A donor with mass ratio 2 in a magnetic field of 4: a two-sided bound from Temple's inequality, and the terms that raise the lower bound

An electron moves at distance r from a charge 1 fixed at the origin, and at distance ρ from the z axis. Its mass is 2 along z and 1 across, so throughout, the z terms of ∇² and of products of gradients are divided by 2. A magnetic field of strength 4 is parallel to z. In the symmetric gauge, and with spin left out, it adds 4²/8 times the squared distance from the axis. E is the lowest level with angular momentum 0 about the z axis. In the crystal's effective atomic units
  H = −∇²/2 + V, with V = 2ρ² − 1/r.
The task is to bound E from both sides, without a basis set. Proved bounds are rounded outwards at each step, starting from unrounded values. The window and the final percentages come from the printed energies, and a number after “at most” is rounded up.

The configurations are 0 ≤ ρ ≤ r. The lowest state is unique and has no nodes, so it is a function of r and ρ. With Δ = ∇²,
  |∇r|² = 1/2 + ρ²/(2r²), |∇ρ|² = 1, ∇r·∇ρ = ρ/r, Δr = 2/r − ρ²/(2r³), Δρ = 1/ρ.

Let E₁ be the next level among states of this form, or the start of their continuum if there is none. On these states (H − E)(H − E₁) ≥ 0, as no level lies between. For a trial state with mean ⟨H⟩ < E₁ and variance σ² = ⟨H²⟩ − ⟨H⟩², that gives
  ⟨H⟩ − σ²/(E₁ − ⟨H⟩) ≤ E ≤ ⟨H⟩ (Temple's inequality).
E₁ may be replaced by a proved lower bound that is still above ⟨H⟩, but not by a variational estimate, which is too high. So first bound E₁ from below.

Share the kinetic energy between K = −κ∇²/2 − 1/r and L = −η²∇²/2 + 2ρ², with κ + η² = 1.
Take K first. Raising the mass to 2 in every direction can only lower its levels. It is then hydrogen-like, with levels −1/(κn²), and among all states with this symmetry there is one with n = 1 below those with n = 2. So its two lowest levels are at least K₀ = −1/κ and K₁ = −1/(4κ).
Now take L. This is an oscillator with frequencies 2η across the axis and 0 along it. Motion along the axis is free, so the spectrum is continuous from its lowest point. So its two lowest levels are at least L₀ = 2η and L₁ = 2η.
By Weyl's inequality, E₁ is at least K₁ + L₀ and at least K₀ + L₁. Scan η from 0 to 0.95 in steps of 0.05. Some of the results, including the best, are:
  η | K₁ + L₀ | K₀ + L₁
  0 | −0.25 | −1.00
  0.3 | 0.32 | −0.50
  0.6 | 0.80 | −0.37
  0.9 | 0.48 | −3.47
  0.75 | 0.92 | −0.79
The best is η = 0.75, which proves E₁ ≥ 0.92.

So use E₁ ≥ 0.92. Now take ψ = P exp(−S). For any function g,
  H(g exp(−S)) = (Wg + ∇S·∇g − Δg/2) exp(−S), with W = V + ΔS/2 − |∇S|²/2.
The variance is the mean square of Hψ/ψ − ⟨H⟩, the deviation of the local energy. Each round shows how much of it lies in a few regions, but chooses its term by scanning a fixed list of 15 terms for P and 3 for S. A constant in a denominator is tried at two values, and the better is used. Terms are ranked by the lower bound that they give. The best term, one of the next four, the one with the lowest ⟨H⟩ and a few drawn at random are shortlisted and optimized more thoroughly, and the best of them is kept. A large variational calculation, which is no part of the proof, is done first to set the regions and the constants, to measure gains and to judge when to stop.
The tables below are only computed. Those of the shortlists use unrounded values, and leave out near-ties with the best. For each state that is kept, P is optimized again after S is rounded, and ⟨H⟩ and σ² are enclosed by quadrature with rigorous error bounds.

Start with S = 2r and P = 1. The local energy is
  W = 1/r − 0.5ρ²/r³ − 1 − ρ²/r² + 2ρ²,
so its mean and variance follow from those of its terms, which are shown rounded:
  term | mean | covariances with the terms so far
  1/r | 2.0000 | 4.000
  ρ²/r³ | 1.3333 | 2.667, 2.489
  ρ²/r² | 0.66667 | 0.0000, 0.1778, 0.08889
  ρ² | 0.50000 | −0.500, −0.267, 0.0667, 0.5000
Then ⟨H⟩ ≈ 0.6667 and σ² ≤ 2.49. Temple's correction is at most 2.49/0.253 ≤ 9.85, which proves −9.19 ≤ E ≤ 0.667.

Round 1. Of four regions, which may overlap, those with the most variance are:
  region | probability | share of σ² | mean deviation there
  r < 0.25 | 8% | 49% | 2.1
  r > 1.2 | 14% | 36% | 1.5
  ρ < 0.15 | 8% | 49% | 2.3
With S = αr, some shortlisted terms for P have these values of ∇S·∇g − Δg/2:
  g = r: −1/r + ρ²/(4r³) + α/2 + αρ²/(2r²)
  g = rρ²: −2r − 3ρ²/r + ρ⁴/(4r³) + αρ⁴/(2r²) + 5αρ²/2
With all the parameters optimized again for each shortlisted term:
  term | its coefficient | ⟨H⟩ | σ² | lower bound
  r² in S | 0.69 | 0.5018 | 0.103 | 0.255
  r in P | 2.1 | 0.5335 | 0.453 | −0.64
  ρ² in S | 0.64 | 0.5778 | 0.218 | −0.058
  rρ² in P | −0.041 | 0.6026 | 1.74 | −4.87
Keep r² in S. Rounded, S = 1.08r + 0.7r² and P = 1.
Then ⟨H⟩ ≈ 0.5021 and σ² ≤ 0.105. Temple's correction is at most 0.105/0.417 ≤ 0.252, which proves 0.250 ≤ E ≤ 0.503.

Round 2. Of four regions, which may overlap, those with the most variance are:
  region | probability | share of σ² | mean deviation there
  r < 0.25 | 7% | 43% | −0.08
  r > 1.2 | 7% | 15% | −0.05
  ρ < 0.15 | 7% | 52% | 0.32
With S = αr + βr², some shortlisted terms for P have these values of ∇S·∇g − Δg/2:
  g = ρ⁴/r³: −8ρ²/r³ + 12ρ⁴/r⁵ − 15ρ⁶/(4r⁷) + 5αρ⁴/(2r⁴) − 3αρ⁶/(2r⁶) + 5βρ⁴/r³ − 3βρ⁶/r⁵
  g = ρ⁴/r: −8ρ²/r + 9ρ⁴/(2r³) − 3ρ⁶/(4r⁵) + 7αρ⁴/(2r²) − αρ⁶/(2r⁴) + 7βρ⁴/r − βρ⁶/r³
With all the parameters optimized again for each shortlisted term:
  term | its coefficient | ⟨H⟩ | σ² | lower bound
  ρ⁴/(1 + r)² in P | −0.32 | 0.4976 | 0.0793 | 0.310
  ρ²/(r(1 + r)) in P | 0.22 | 0.5028 | 0.0440 | 0.397
  ρ⁴/r³ in P | 0.10 | 0.5036 | 0.0738 | 0.326
  r² − ρ² in S | no gain (meaning under about 1% of what is left to gain)
  ρ⁴/r in P | −0.066 | 0.4980 | 0.0824 | 0.303
Keep ρ²/(r(1 + r)) in P, although ρ⁴/(1 + r)² in P gives a lower ⟨H⟩. Rounded, S = 1.3r + 0.62r² and P = 1 + 0.23ρ²/(r(1 + r)).
Then ⟨H⟩ ≈ 0.5030 and σ² ≤ 0.0443. Temple's correction is at most 0.0443/0.417 ≤ 0.107, which proves 0.395 ≤ E ≤ 0.503.

Round 3. Of four regions, which may overlap, those with the most variance are:
  region | probability | share of σ² | mean deviation there
  r > 1.2 | 6% | 43% | 0.02
  ρ < 0.15 | 7% | 21% | 0.08
  ρ > 1 | 8% | 22% | 0.18
With S = αr + βr², some shortlisted terms for P have these values of ∇S·∇g − Δg/2:
  g = ρ⁴: −8ρ² + 4αρ⁴/r + 8βρ⁴
  g = ρ⁶/r⁴: −18ρ⁴/r⁴ + 23ρ⁶/r⁶ − 6ρ⁸/r⁸ + 4αρ⁶/r⁵ − 2αρ⁸/r⁷ + 8βρ⁶/r⁴ − 4βρ⁸/r⁶
  g = 1/(1 + r²): 5/(2(1 + r²)²) − αr/(1 + r²)² − αρ²/(r(1 + r²)²) − 2βr²/(1 + r²)² − 2βρ²/(1 + r²)² − 2r²/(1 + r²)³ − 2ρ²/(1 + r²)³
  g = ρ²: −2 + 2αρ²/r + 4βρ²
  g = r²: −5/2 + αr + αρ²/r + 2βr² + 2βρ²
  g = ρ⁶/r⁵: −18ρ⁴/r⁵ + 55ρ⁶/(2r⁷) − 35ρ⁸/(4r⁹) + 7αρ⁶/(2r⁶) − 5αρ⁸/(2r⁸) + 7βρ⁶/r⁵ − 5βρ⁸/r⁷
With all the parameters optimized again for each shortlisted term:
  term | its coefficient | ⟨H⟩ | σ² | lower bound
  ρ⁴ in P | −0.032 | 0.4988 | 0.0268 | 0.435
  ρ⁶/r⁴ in P | −0.033 | 0.5010 | 0.0428 | 0.399
  1/(1 + r²) in P | −0.28 | 0.5015 | 0.0234 | 0.446
  ρ² in P | −0.19 | 0.4944 | 0.0265 | 0.432
  ρ⁴/r³ in P | 0.038 | 0.5039 | 0.0414 | 0.404
  r² in P | 0.53 | 0.5005 | 0.0202 | 0.452
  ρ⁶/r⁵ in P | 0.023 | 0.5035 | 0.0419 | 0.403
Keep r² in P, although ρ² in P gives a lower ⟨H⟩. Rounded, S = 1.4r + 0.9r² and P = 1 + 0.25ρ²/(r(1 + r)) + 0.54r².
Then ⟨H⟩ ≈ 0.50063 and σ² ≤ 0.0204. Temple's correction is at most 0.0204/0.419 ≤ 0.0487, which proves 0.4519 ≤ E ≤ 0.5007.

Round 4. Of four regions, which may overlap, those with the most variance are:
  region | probability | share of σ² | mean deviation there
  r > 1.2 | 6% | 61% | −0.19
  ρ < 0.15 | 7% | 11% | 0.02
  ρ > 1 | 8% | 15% | 0.05
With S = αr + βr², some shortlisted terms for P have these values of ∇S·∇g − Δg/2:
  g = 1/(0.3 + r²): 5/(2(0.3 + r²)²) − αr/(0.3 + r²)² − αρ²/(r(0.3 + r²)²) − 2βr²/(0.3 + r²)² − 2βρ²/(0.3 + r²)² − 2r²/(0.3 + r²)³ − 2ρ²/(0.3 + r²)³
  g = r² − ρ²: −1/2 + αr − αρ²/r + 2βr² − 2βρ²
  g = rρ²: −2r − 3ρ²/r + ρ⁴/(4r³) + αρ⁴/(2r²) + 5αρ²/2 + 5βrρ² + βρ⁴/r
With all the parameters optimized again for each shortlisted term:
  term | its coefficient | ⟨H⟩ | σ² | lower bound
  1/(0.3 + r²) in P | −0.0097 | 0.50047 | 0.0196 | 0.4537
  r² − ρ² in P | 0.044 | 0.49952 | 0.0196 | 0.4528
  rρ² in P | −0.19 | 0.49403 | 0.00934 | 0.4721
  r² − ρ² in S | −0.14 | 0.49534 | 0.0149 | 0.4602
Keep rρ² in P. Rounded, S = 1.4r + 0.64r² and P = 1 + 0.24ρ²/(r(1 + r)) + 0.34r² − 0.18rρ².
Then ⟨H⟩ ≈ 0.49401 and σ² ≤ 0.00946. Temple's correction is at most 0.00946/0.425 ≤ 0.0223, which proves 0.4717 ≤ E ≤ 0.4941.

Round 5. Of four regions, which may overlap, those with the most variance are:
  region | probability | share of σ² | mean deviation there
  r < 0.25 | 7% | 13% | within ±0.005
  r > 1.2 | 7% | 44% | −0.06
  ρ < 0.15 | 7% | 14% | −0.01
With all the parameters optimized again for each shortlisted term:
  term | its coefficient | ⟨H⟩ | σ² | lower bound
  ρ⁴/r³ in P | 0.041 | 0.49422 | 0.00640 | 0.4792
  ρ⁴/r in P | 0.059 | 0.49399 | 0.00881 | 0.4733
  r² − ρ² in P | no gain
  ρ⁴ in P | 0.068 | 0.49245 | 0.00670 | 0.4768
Keep ρ⁴/r³ in P, although ρ⁴ in P gives a lower ⟨H⟩. Rounded, S = 1.42r + 0.65r² and P = 1 + 0.21ρ²/(r(1 + r)) + 0.35r² − 0.19rρ² + 0.041ρ⁴/r³.
Then ⟨H⟩ ≈ 0.49430 and σ² ≤ 0.00656. Temple's correction is at most 0.00656/0.425 ≤ 0.0155, which proves 0.4788 ≤ E ≤ 0.4944.
Only five rounds were planned, so stop here.

The best of these bounds are 0.4788 ≤ E ≤ 0.4941. The window is 0.015 wide, at most 1.1% of the binding energy below the continuum at 2. The large variational calculation gives E ≈ 0.4912 and E₁ ≤ 1.71 (computed). So 81% of the window lies below E, and a better bound on E₁ could cut Temple's correction by at most 65%.